Choosing moments to bound the energy of a 3×3 torus in the Hubbard model

The nine sites have one orbital each, and the 18 bonds are 1–2–3, 4–5–6, 7–8–9, 1–3, 1–4, 1–7, 2–5, 2–8, 3–6, 3–9, 4–6, 4–7, 5–8, 6–9 and 7–9. The Hamiltonian is H = −t Σ hᵢⱼ + U Σ nᵢ↑nᵢ↓, where hᵢⱼ = Σσ (c†ᵢσ cⱼσ + h.c.) hops along a bond. Here t = 1 and U = 4, so energies are in units of t.

E₀ is the lowest energy of this finite lattice model with 10 electrons. Which of 10 families of constraints raise a lower bound on it most cheaply?

Bounds are rounded outwards (lower ones down, upper ones up, after a tiny safety margin that can shift even round values). Unless stated otherwise, gaps and percentages come from the printed numbers.

The one-electron levels are −4, −1 (four times) and 2 (four times), so 10 free electrons close a shell below a gap of 3.000, at a total of −16.00. With the interaction, the best determinant found gives E₀ ≤ −4.888, and a Lanczos vector of spin 0 over 15,876 determinants gives E₀ ≤ −6.291. Their difference, 1.403, serves as the correlation energy.

A ground state makes the matrix ⟨A†B⟩ positive semidefinite for A, B in any list of operators, and has ⟨A†(Σnᵢ − 10)⟩ = 0, so the least ⟨H⟩ under these conditions is a lower bound. The first list has 1, cᵢσ, nᵢ, nᵢ↑nᵢ↓, cᵢ↑cᵢ↓, the spins Sᵢ and their adjoints. Averaging over spin rotations and the 72 permutations of the sites that preserve H leaves 14 unknown moments, and the bound is −12.001. No state has the optimal moments found. They make site 1 empty, single and double with probabilities p₀ = 0.000, p₁ = 0.889 and p₂ = 0.111, for which Cauchy–Schwarz limits √(⟨h₁₂⟩² + ⟨h₁₃⟩² + ⟨h₁₄⟩² + ⟨h₁₇⟩²) to √(8p₁)(√p₀ + √p₂) = 0.89, yet they have √(0.889² + 0.889² + 0.889² + 0.889²) = 1.78.

At site 1 the equations of motion are
  [c₁↑, H] = −c₂↑ − c₃↑ − c₄↑ − c₇↑ + 4n₁↓c₁↑,
  [n₁↓c₁↑, H] = 4n₁↓c₁↑ − (n₁↓c₂↑ − S⁻₁c₂↓ + c†₂↓c₁↑c₁↓) − (n₁↓c₃↑ − S⁻₁c₃↓ + c†₃↓c₁↑c₁↓) − (n₁↓c₄↑ − S⁻₁c₄↓ + c†₄↓c₁↑c₁↓) − (n₁↓c₇↑ − S⁻₁c₇↓ + c†₇↓c₁↑c₁↓).
They suggest some of these 10 candidates, each taken together with adjoints, spin-rotated images and i ↔ j:
- Hubbard operators: nᵢ↓cᵢ↑ on the 9 sites
- bond hops: c†ᵢσ cⱼσ′ on the 18 bonds
- bond pairs: cᵢσ cⱼσ′ on the 18 bonds
- spin-dressed electrons: Sᶻᵢcⱼ↑ + S⁻ᵢcⱼ↓ on the 18 bonds
- pair-dressed holes: c†ⱼ↓cᵢ↑cᵢ↓ on the 18 bonds
- spin-3/2 operators: S⁺ᵢcⱼ↓ on the 18 bonds
- spin twists: Sᵢ×Sⱼ on the 18 bonds
- distant spin dressings: Sᶻᵢcₖ↑ + S⁻ᵢcₖ↓ on the 18 pairs i, k two bonds apart
- distant hops: c†ᵢσ cₖσ′ on the 18 pairs i, k two bonds apart
- three-site density matrices: ρ ⪰ 0 on the 42 connected triples

Each round tries every candidate left. The table gives the share of the remaining gap that it closes, and in brackets the moments that it adds. Of those that close at least 2% and a third of the round's largest share, the best per added moment is kept. A row ends when its family is kept. Nothing tried in round 4 reaches 2%, so we stop there. Figures for sets whose bounds aren't printed use unrounded values.

candidate | round 1 | round 2 | round 3 | round 4
Hubbard operators | 85% (4)
bond hops | 75% (25) | 0% (24) | 0% (20) | <0.1% (17)
bond pairs | 29% (14) | 0% (13) | 0% (11) | 0% (11)
spin-dressed electrons | 0% (20) | 59% (21)
pair-dressed holes | 25% (19) | 4% (22) | 6% (31) | 1% (37)
spin-3/2 operators | 0% (19) | 0% (17) | 0% (7) | 0% (0)
spin twists | 0% (4) | 0% (4) | 0% (4) | 0% (4)
distant spin dressings | 0% (20) | 35% (21) | 50% (31)
distant hops | 20% (25) | 0% (24) | 0% (21) | 0% (17)
three-site density matrices | 79% (66) | 20% (62) | 11% (51) | 1% (49)

round | added | moments | largest block | seconds for the kept set | E₀ ≥ | gap/correlation energy
1 | Hubbard operators | 18 | 8 | 0.04 | −7.144 | 61%
2 | spin-dressed electrons | 39 | 20 | 0.08 | −6.641 | 25%
3 | distant spin dressings | 70 | 29 | 0.2 | −6.466 | 12%

The spin-dressed electrons work together with the Hubbard operators: they raise the bound by under 0.001 in round 1, but by 0.503 in round 2. Once the Hubbard operators are in, the gain from three-site density matrices falls from 4.533 to 0.170. Leaving one family out of the final set multiplies its gap by 33 (Hubbard operators), 3.2 (spin-dressed electrons) and 2.0 (distant spin dressings).

Here are some uncertified moments of the optima found, beside the symmetry-averaged trial state's. Spin correlations are left out where the energy needn't fix them yet.

moment | round 1 | round 2 | round 3 | trial state
⟨n₁↑n₁↓⟩ | 0.196 | 0.215 | 0.221 | 0.232
⟨h₁₂⟩ | 0.790 | 0.798 | 0.801 | 0.813
⟨S₁·S₂⟩ | – | −0.124 | −0.112 | −0.106

With the multipliers checked in interval arithmetic, the families kept give −6.466 ≤ E₀ ≤ −6.291. For other values of U, here is the bracket with the first list and Hubbard operators, and the share of it that one more family closes.

U | −8 | −2 | 1 | 2 | 8 | 16
E₀ ≤ | −44.912 | −21.937 | −13.312 | −10.801 | 0.810 | 10.896
E₀ ≥ | −46.458 | −22.205 | −13.383 | −11.064 | −1.040 | 8.597
bond hops | 0% | 0% | 0% | 0% | 0% | 0%
bond pairs | 0% | 0% | 0% | 0% | 0% | 0%
spin-dressed electrons | 13% | 49% | 64% | 64% | 50% | 48%
pair-dressed holes | 15% | 11% | 8% | 6% | 2% | 1%
spin-3/2 operators | 0% | 0% | 0% | 0% | 0% | 0%
spin twists | 0% | 0% | 0% | 0% | 0% | 0%
distant spin dressings | 4% | 22% | 35% | 36% | 35% | 35%
distant hops | 0% | 0% | 0% | 0% | 0% | 0%
three-site density matrices | 2% | 21% | 27% | 24% | 20% | 30%